The scattering parameter of the potential r/(e^r − 1) in two dimensions, |m| = 1, bounded by its Born series

In the continuum in two dimensions, H = −∇² + g v(r) (ħ = 1, mass ½), with v(r) = r/(e^r − 1). At zero energy and |m| = 1 the radial function R approaches r − a/r. How tightly do N Born terms confine a at g = −1.21 and g = 5, and what changes with |m| = 2?

Bounds are rounded outwards (lower ones down, upper ones up), as is the limit on the eigenvalues x, but coefficients in formulas go to the nearest. Percentages, except shares of μ, come from the printed numbers.

In the Born series a = m₀g − m₁g² + m₂g³ − …, each order inserts v and the zero-energy Green function min(r, s)/(2 max(r, s)) once more. Piecewise Taylor polynomials enclose these nested integrals in 0.9 s:

m₀ = ∫ r³ v dr/2 ≈ 12.44313
m₁ ≈ 6.157543, m₂ ≈ 3.805892, m₃ ≈ 2.461806, m₄ ≈ 1.611247, m₅ ≈ 1.058068, m₆ ≈ 0.6954845

These are moments of a positive measure μ on the eigenvalues x of the Birman–Schwinger kernel K = √v (−∇²)⁻¹ √v, and a = ∫ g dμ/(1 + gx). Here Tr K ≈ 1.2021 and Tr K² ≈ 0.48644, which exceeds each x², so 0 < x < 1/1.43. For g > −1.43, Jensen's inequality for dμ shows that 12.4431g/(1 + 0.494855g) is below a for repulsion and above it for attraction. For x dμ it gives a ≤ 12.4431g − 6.15754g²/(1 + 0.618086g). For (1 − 1.43x)dμ, whose mean is (m₁ − 1.43m₂)/(m₀ − 1.43m₁) ≈ 0.196577, it gives a ≥ 5.06034g/(1 + 0.196577g) + 7.38280g/(1 + 100g/143). With m₀m₂ − m₁² ≈ 9.4419, m₀m₃ − m₁m₂ ≈ 7.1976 and m₁m₃ − m₂² ≈ 0.67386, the two-point Gauss rule sharpens the first formula to (12.4431g + 3.32798g²)/(1 + 0.762310g + 0.0713698g²). Decimals are shown rounded, while these formulas, the Born sums and the bounds use unrounded ones. The tables use such rules for N moments, fixing nodes at the ends of the range as needed (Radau, Lobatto), and gaps are relative to a as found by direct integration.

At g = −1.21 the sector has no bound state, since 1.21 < 1.43:
N | Born sum | lower | upper | gap
1 | −15.06 | −97.9 | −15.0 | 147%
2 | −24.07 | −73.7 | −37.5 | 64%
3 | −30.81 | −66.1 | −50.8 | 27%
4 | −36.09 | −62.6 | −55.92 | 12%
5 | −40.27 | −58.4 | −56.461 | 3.4%
6 | −43.59 | −56.76 | −56.5130 | 0.44%
7 | −46.23 | −56.528 | −56.51537 | 0.022%
Direct integration (uncertified) gives −56.51549, so the four-term sum misses by 36% and the Gauss rule by 1.1%.

At g = 5 the series diverges, its radius being below m₀/m₁ ≈ 2.021:
N | Born sum | lower | upper | gap
1 | 62.22 | 13.8 | 62.3 | 217%
2 | −91.72 | 17.9 | 28.0 | 45%
3 | 384.0 | 20.9 | 24.6 | 17%
4 | −1155 | 22.04 | 23.35 | 5.9%
5 | 3881 | 22.15 | 22.427 | 1.2%
6 | −12650 | 22.3436 | 22.403 | 0.27%
7 | 41680 | 22.3459 | 22.3530 | 0.032%
Direct integration (uncertified) gives 22.3517, so the upper bound has 76% of the slack at N = 4.

With |m| = 2, R approaches r² − a/r²:
m₀ = ∫ r⁵ v dr/4 ≈ 181.5029
m₁ ≈ 16.97992, m₂ ≈ 2.926002, m₃ ≈ 0.5956987
Now Tr K ≈ 0.60103 and Tr K² ≈ 0.068924, so 0 < x < 1/3.8. For g > −3.8, 144.489g/(1 + 0.0501039g) + 37.0137g/(1 + 5g/19) ≤ a ≤ 181.503g − 16.9799g²/(1 + 0.172321g). At g = −1.21 that is −251.83 ≤ a ≤ −251.02, around the integrated −251.396, a gap of 0.32% instead of 27%. The Gauss rule (181.503g + 26.7119g²)/(1 + 0.240722g + 0.00639903g²) gives a ≤ −251.372. Numerically, the largest x is 1/4.429 instead of 1/1.521, and its share of μ 26% instead of 69%.